Dicke model of 20 + 1 qubits

Qubits with Pauli matrices X, Y, Z form groups of N = 20 and 1, and Σₛ sums over group s. They couple to an untruncated mode through q = a + a† and yₛ = ΣₛXᵢ/√Nₛ. In units of a's quantum,
H = a†a + 0.75Σ₁Zᵢ + Σ₂Zᵢ + 0.3qy₁ + 0.5qy₂.
Enclose the ground energy E over all spin sectors, and ⟨q²⟩.

Bounds and percentage ranges are rounded outwards (lower ends down, upper ends up), and product states' energies are rounded up. Gaps and percentage errors come from the printed numbers.

With |A|² = A†A, a†a = |a − a†|²/4 + q²/4 − 1/2, so the commuting coordinates x = (q, y₁, y₂) have the potential xᵀKx/4, with K = [1, 0.6, 1; 0.6, 0, 0; 1, 0, 0]. The qubits' splittings are Δ = 1.5, 2. If each group were an oscillator (Holstein–Primakoff), the squared frequencies would be the eigenvalues of diag(1, 1.5, 2)(K + diag(0, 1.5, 2)), so z³ − 7.25z² + 12.71z − 2.34 = 0 and z ≈ 0.208, 2.45, 4.59. The unrounded roots estimate E as (Σ√z − 4.5)/2 − 16 ≈ −16.1680. A product state with ⟨X⟩ = 0, 0, and each mode in its best Gaussian state, gives E ≤ −16.0000. Ritz's method on 992 permutation-symmetric states about it gives E ≤ −16.1453, a gain of C ≈ 0.145.

From below, subtract |A|²/4 for one operator A on each mode and each qubit, as if the ground state were a Gaussian in x.
For a: A = (a − a†) + 0.817q + 0.272y₁ + 0.384y₂. Its commutator leaves (0.817 − 1)/2 = −0.0915.
For a qubit of group 1: A = −icY + 1.229(X − y₁/√20) + (0.331q + 1.197y₁ − 0.039y₂)/√20. Its own X has the weight 1.229 + (1.197 − 1.229)/20 = 1.2274, so c = 1.5/1.2274 ≈ 1.222095 makes the commutator supply 0.75Z. In the sum over the group, Σ(X − y/√N)² = N − y² and its cross terms cancel, so the group costs 20(c² + 1.229²)/4 ≤ 15.0198.
For the single qubit: A = −icY + 0.471q − 0.039y₁ + 1.483y₂, with c = 2/1.483. Adding 1.533²(y₂² − 1)/4 = 0 makes its cost (c² + 1.533²)/4 ≤ 1.0423.
Let W's rows be the linear forms in x that end each A. What is left of K is
K + diag(0, 1.229², 1.533²) − WᵀW = [0.001109, −0.000062, 0.000688; −0.000062, 0.002127, 0.000072; 0.000688, 0.000072, 0.001823].
That is positive semidefinite, with the nonzero pivots 0.0011, 0.0021, 0.0014, so E ≥ −0.0915 − 15.0198 − 1.0423 = −16.1536.

With more digits, and with parts of W left out:
restriction | lower bound | gap/C | time
no x in the mode's A (adiabatic) | −16.501 | 2.5 | 10 ms
W diagonal | −17.110 | 6.7 | 10 ms
no q in the qubits' A | −16.378 | 1.6 | 10 ms
no y in the mode's A | −16.224 | 0.54 | 10 ms
no restriction | −16.1522 | 0.048 | 10 ms
The oscillator estimate is too low by 10% to 16% of C.

Re-optimized squares give H + 0.05q² ≥ −16.0795 and H − 0.05q² ≥ −16.2482. Subtracting E ≤ −16.1453 and dividing shows 1.316 ≤ ⟨q²⟩ ≤ 2.058 in the ground state, where a's vacuum has 1.

With one thing changed, and C taken afresh in each row:
change | product state's ⟨X⟩ | its energy | oscillator estimate | E | gap/C
mode–qubit couplings × 0.25 | 0, 0 | −16.000000 | −16.007567 | [−16.007547, −16.007533] | 0.0019
× 0.5 | 0, 0 | −16.00000 | −16.03171 | [−16.03133, −16.03109] | 0.0077
× 0.75 | 0, 0 | −16.0000 | −16.0783 | [−16.0757, −16.0741] | 0.022
× 1.5 | 0.344, 0.899 | −16.389 | unstable | [−16.691, −16.558] | 0.79
× 2 | 0.723, 0.986 | −19.091 | unstable | [−19.344, −19.155] | 3.0
each N × 4 | 0, 0 | −64.0000 | −64.1680 | [−64.1630, −64.1594] | 0.023
each N × 20 | 0, 0 | −320.00000 | −320.16796 | [−320.16688, −320.16589] | 0.0060